Order of two Bloch levels at k = (0, 1/2, 1) in a rhombohedral lattice with space group R3̄c

A particle in the infinite continuum has H = −∇² + V, with

V = 0.2 C₁ + 0.05 C₂
C₁ = cos(x − 2z) + cos(y + 2z) + cos(x − y + 2z)
C₂ = cos(3x − 2y − z) − cos(3x − y + z) − cos(2x − 3y − z) + cos(2x + y + z) + cos(x − 3y + z) − cos(x + 2y − z)

The coordinates are the phases bᵢ·r of the conventional cell's reciprocal basis, so ∇² = ∂x² + ∂x∂y + ∂y² + 0.1∂z², with energies in units of ħ²b₁²/2m. Reciprocal vectors G = (h, j, l) have integer entries with j + l − h divisible by 3, and |G|² = h² + hj + j² + 0.1l².

At Bloch vector k = (0, 1/2, 1), sector A is odd under (x, y, z) → (−x, −y, −z) and (−x + y, y, z + π). Sector B is even under (−x, −y, −z), and odd under (−x + y, y, z + π). Bound their lowest levels, E_A and E_B, and Δ = E_B − E_A.

Bounds are rounded outwards (lower ones down, upper ones up), and each term in a sum's upper bound is rounded up. Percentages, and bounds on Δ for this V, come from the printed numbers.

Term by term V ≥ −(0.2×3 + 0.05×6) = −0.9, and subdividing the cell proves V ≥ v = −0.601.

Sector A has symmetrized waves of kinetic energy 0.35, 0.75, 1.65, …, of which ten are needed.

function | kinetic energy t | mean square
f₁ = sin(y/2 + z) | 0.35 | 1/2
f₂ = cos(x − y/2) sin 3z | 1.65 | 1/4
f₃ = sin(x − 3y/2 + z) − sin(x + y/2 − z) | 1.85 | 1
f₄ = sin(3y/2 + 3z) | 3.15 | 1/2
f₅ = sin(x − 5y/2 + 2z) + sin(x + 3y/2 − 2z) | 5.15 | 1
f₆ = sin(2x − 5y/2) + sin(2x + y/2) | 5.25 | 1
f₇ = sin(3x − 3y/2) | 6.75 | 1/2
f₈ = sin(3x − 5y/2 − 2z) + sin(3x − y/2 + 2z) | 8.15 | 1
f₉ = sin(2x − 7y/2 − 2z) + sin(2x + 3y/2 + 2z) | 9.65 | 1
f₁₀ = sin(x − 7y/2) + sin(x + 5y/2) | 9.75 | 1

C₁f₁ = −(1/2) f₁ + f₂ − (1/2) f₃ + (1/2) f₄
C₂f₁ = (1/2) f₅ − (1/2) f₆ + f₇ − (1/2) f₈ + (1/2) f₉ − (1/2) f₁₀
Vf₁ = −0.1 f₁ + 0.2 f₂ − 0.1 f₃ + 0.1 f₄ + 0.025 f₅ − 0.025 f₆ + 0.05 f₇ − 0.025 f₈ + 0.025 f₉ − 0.025 f₁₀

So f₁ has energy θ = 0.35 − 0.1 = 0.25, and squared couplings (after normalization) w₂ = 0.2²/2 = 0.02, w₃ = 0.1²×2 = 0.02, w₄ = 0.1² = 0.01, w₅ = 0.025²×2 = 0.00125, w₆ = 0.025²×2 = 0.00125, w₇ = 0.05² = 0.0025, w₈ = 0.025²×2 = 0.00125, w₉ = 0.025²×2 = 0.00125 and w₁₀ = 0.025²×2 = 0.00125. W = V − v is nonnegative with mean 0.501 in f₁, so Cauchy–Schwarz gives W ≥ |Wf₁⟩⟨Wf₁|/⟨f₁, Wf₁⟩ (Aronszajn). This rank-one term lifts the lowest level of −∇² + v from −0.251 to at least E, for any E between that and the next level, 0.149, at which Σ w/(t + v − E) ≤ 0.501²/(E + 0.251) − 0.501. At E = 0.14 the left side is 0.02/0.909 + 0.02/1.109 + 0.01/2.409 + 0.00125/4.409 + 0.00125/4.509 + 0.0025/6.009 + 0.00125/7.409 + 0.00125/8.909 + 0.00125/9.009 ≤ 0.023 + 0.019 + 0.005 + 0.001 + 0.001 + 0.001 + 0.001 + 0.001 + 0.001 = 0.053 and the right is at least 0.14, so E_A ≥ 0.14. V averages 0 in f₂, so f₁ + u f₂ has energy (0.25 + 0.2 u + 0.825 u²)/(1 + 0.5 u²), and u = −0.14 gives E_A ≤ 0.24.

Sector B starts at t = 0.35, 1.65, 1.85, …, of which nine are needed.

function | t | mean square
g₁ = cos(y/2 + z) | 0.35 | 1/2
g₂ = cos(x − y/2) cos 3z | 1.65 | 1/4
g₃ = cos(x − 3y/2 + z) + cos(x + y/2 − z) | 1.85 | 1
g₄ = cos(3y/2 + 3z) | 3.15 | 1/2
g₅ = cos(x − 5y/2 + 2z) − cos(x + 3y/2 − 2z) | 5.15 | 1
g₆ = cos(2x − 5y/2) − cos(2x + y/2) | 5.25 | 1
g₇ = cos(3x − 5y/2 − 2z) − cos(3x − y/2 + 2z) | 8.15 | 1
g₈ = cos(2x − 7y/2 − 2z) − cos(2x + 3y/2 + 2z) | 9.65 | 1
g₉ = cos(x − 7y/2) − cos(x + 5y/2) | 9.75 | 1

C₁g₁ = (1/2) g₁ + g₂ + (1/2) g₃ + (1/2) g₄
C₂g₁ = (1/2) g₅ − (1/2) g₆ + (1/2) g₇ − (1/2) g₈ + (1/2) g₉
Vg₁ = 0.1 g₁ + 0.2 g₂ + 0.1 g₃ + 0.1 g₄ + 0.025 g₅ − 0.025 g₆ + 0.025 g₇ − 0.025 g₈ + 0.025 g₉

Here θ = 0.35 + 0.1 = 0.45, and w₂ = 0.2²/2 = 0.02, w₃ = 0.1²×2 = 0.02, w₄ = 0.1² = 0.01, w₅ = 0.025²×2 = 0.00125, w₆ = 0.025²×2 = 0.00125, w₇ = 0.025²×2 = 0.00125, w₈ = 0.025²×2 = 0.00125 and w₉ = 0.025²×2 = 0.00125. Now W has mean 0.701, and E = 0.394 lies between −0.251 and 1.049. The sum is 0.02/0.655 + 0.02/0.855 + 0.01/2.155 + 0.00125/4.155 + 0.00125/4.255 + 0.00125/7.155 + 0.00125/8.655 + 0.00125/8.755 ≤ 0.0306 + 0.0234 + 0.0047 + 0.0004 + 0.0003 + 0.0002 + 0.0002 + 0.0002 = 0.0600, against 0.701²/0.645 − 0.701 ≥ 0.0608, so E_B ≥ 0.394. V averages 0 in g₂, so g₁ + u g₂ has energy (0.45 + 0.2 u + 0.825 u²)/(1 + 0.5 u²), and u = −0.16 gives E_B ≤ 0.434.

So far 0.154 ≤ Δ ≤ 0.294, which already puts A lower. Now let P project on a sector's n functions of least kinetic energy, listed above or not. Ritz's upper bound ignores the rest. Schur's lower bound keeps the couplings to them, but lowers V to −0.601 among them. Aronszajn's lowers W = V + 0.601 ≥ 0 to WP(PWP)⁻¹PW, and also bounds the second level, which Temple's inequality needs.

sector | n | Ritz (upper) | Schur | Aronszajn | Temple | (upper − best lower)/splitting | time
A | 1 | 0.25 | 0.14 | 0.14 | no bound | 55% | 3 ms
A | 3 | 0.236 | 0.207 | 0.210 | 0.148 | 13% | 3 ms
A | 8 | 0.2184 | 0.2165 | 0.2165 | 0.1983 | 0.95% | 3 ms
A | 18 | 0.21760 | 0.21665 | 0.21666 | 0.20434 | 0.47% | 4 ms
A | 40 | 0.21689 | 0.21670 | 0.21670 | 0.21380 | 0.095% | 7 ms
A | 89 | 0.21671857 | 0.21671831 | 0.21671831 | 0.21670981 | 0.00013% | 19 ms
B | 1 | 0.450 | 0.390 | 0.394 | 0.362 | 28% | 3 ms
B | 3 | 0.4219 | 0.4155 | 0.4156 | 0.4056 | 3.2% | 3 ms
B | 7 | 0.4181 | 0.4164 | 0.4165 | 0.4108 | 0.80% | 4 ms
B | 16 | 0.41755 | 0.41657 | 0.41658 | 0.41227 | 0.49% | 5 ms
B | 38 | 0.41682 | 0.41665 | 0.41665 | 0.41560 | 0.085% | 8 ms
B | 84 | 0.41666344 | 0.41666297 | 0.41666298 | 0.41665694 | 0.00023% | 21 ms

Hence 0.19994441 ≤ Δ ≤ 0.19994513, and A is lower. Among all the levels at this k (uncertified), E_A is band 1 and E_B is band 2.

First-order perturbation theory gives Δ = 0.2. Second order gives 0.25 − 0.02/1.3 − 0.02/1.5 − 0.01/2.8 − 0.00125/4.8 − 0.00125/4.9 − 0.0025/6.4 − 0.00125/7.8 − 0.00125/9.3 − 0.00125/9.4 ≈ 0.216377 for A, which is provably too low, by about 0.17% of |Δ|. For B it gives 0.45 − 0.02/1.3 − 0.02/1.5 − 0.01/2.8 − 0.00125/4.8 − 0.00125/4.9 − 0.00125/7.8 − 0.00125/9.3 − 0.00125/9.4 ≈ 0.416767, which is provably too high, by about 0.052% of |Δ|.

By Hellmann–Feynman, ⟨C⟩ is a level's slope in that term's amplitude. The means in the converged states are uncertified, and the last column is proved.

term | mean in f₁ | in state A | in g₁ | in state B | Δ without the term
C₁ | −1/2 | −0.82 | 1/2 | 0.18 | [0.000390, 0.000391]
C₂ | 0 | −0.06 | 0 | −0.05 | [0.199, 0.200]